An exciton in a dielectric quantum well

Both carriers lie in the midplane of a slab of width L = 0.5, with 7/3 times its surroundings' permittivity, so v = 1/r + 2Σ 0.4ⁿ/√(r² + 0.25n²) over n ≥ 1. In excitonic units the relative motion in the continuum plane has H = −½∇² + V, with V = −v. Enclose E, the lowest level with angular momentum m = 0.

Bounds are rounded outwards (lower ones down, upper ones up), and coefficients so as to lower each tangent and raise the parabola. Gaps and percentages come from the printed numbers.

Near 0, v ≈ 1/r + 2.043, and far out v ≈ (7/3)/r − (35/54)/r³. Since V ≥ −(7/3)/r, the Coulomb level with no nodes, n = 1/2, gives E ≥ −(7/3)²/(2·0.5²) = −98/9. V is convex in 1/r, so it lies above its tangent at r = 0.23, −1.616 − 1.063/r. Hence E ≥ −1.616 − 1.063²/(2·0.5²) ≥ −3.876. V is concave in r², so it lies below the parabola −3.932 + 2.457r² that touches at r = 0.67. Its frequency is ω = √4.914, so E ≤ −3.932 + ω ≤ −1.715.

The positive function ψ = (r + 0.95)^(0.646) exp(−2.68r) has
  Hψ/ψ = V − 3.5912 + 1/r + 2.07128/(r + 0.95) + 0.114342/(r + 0.95)².
Interval arithmetic shows that this exceeds −3.68 everywhere, so by Barta's theorem E does too.
Some values, each from the unrounded v:
r | r·v | V | tangent | parabola | Hψ/ψ
0.01 | 1.02 | −102 | −108 | −3.93 | −3.35
0.04 | 1.08 | −27.0 | −28.2 | −3.93 | −3.42
0.1 | 1.20 | −12.0 | −12.2 | −3.91 | −3.53
0.2 | 1.38 | −6.92 | −6.93 | −3.83 | −3.63
0.3 | 1.54 | −5.13 | −5.16 | −3.71 | −3.66
0.4 | 1.67 | −4.17 | −4.27 | −3.54 | −3.66
0.7 | 1.91 | −2.73 | −3.13 | −2.73 | −3.60
1 | 2.05 | −2.05 | −2.68 | −1.48 | −3.55
2 | 2.22 | −1.11 | −2.15 | 5.90 | −3.49

Temple's E ≥ ⟨H⟩ − variance/(ρ − ⟨H⟩) needs a floor ρ under all but one level of m = 0. The tangent at r = 1.2, with n = 3/2, gives −0.242 − 1.815²/(2·1.5²) ≥ −0.975. That is used as ρ. The trial φ = (1 + 0.8r)exp(−2.8r) has Hφ = (−1.36 − 3.136r)exp(−2.8r) + (V + 1/r)φ, so ⟨H⟩ ≈ 2.4087 − 6.0172 = −3.6085, the first term being kinetic, with variance 0.00204. Subtracting 0.00204/2.63 gives E ≥ −3.610.

Lehmann's and Ritz's bounds from (1 + (α − 2)r)exp(−αr), with a geometric sequence of α chosen afresh in each row. The moments (uncertified) are Ritz's, and the variance is that of the mixture with the highest Temple bound. Gaps are relative to the binding at the best upper bound.
functions | first α | ratio | ⟨r⟩ | ⟨v⟩ | variance | lower | upper | gap/binding | seconds, given the α
1 | 2.8 | – | 0.443 | 6.02 | 0.0020 | −3.60929 | −3.60850 | 2.2e-4 | 0.06
2 | 2.8 | 3 | 0.443 | 6.02 | 8.9e-4 | −3.60881 | −3.60850 | 8.6e-5 | 0.03
3 | 2.8 | 1.5 | 0.440 | 6.03 | 5.4e-5 | −3.608686 | −3.608673 | 3.6e-6 | 0.02
5 | 2 | 1.3 | 0.440 | 6.04 | 2.2e-6 | −3.60867680 | −3.60867599 | 2.2e-7 | 0.03

So −3.60867680 ≤ E ≤ −3.60867599. Half of the variance comes from r < 0.29 with one function, and from r < 0.23 with 5. Relative to the binding energy, the earlier lower bounds fall short of the best upper one by 202% (Coulomb), 7.4% (tangent) and 2.0% (Barta).

Varying L:
L | tangent | parabola | lower | upper
0.175 | −6.05 | −2.3 | −5.1298 | −5.1297
0.35 | −4.51 | −1.932 | −4.0652 | −4.0651
0.5 | −3.876 | −1.715 | −3.6087 | −3.6086
0.7 | −3.395 | −1.508 | −3.2431 | −3.2430
1.4 | −2.723 | −1.126 | −2.6876 | −2.6875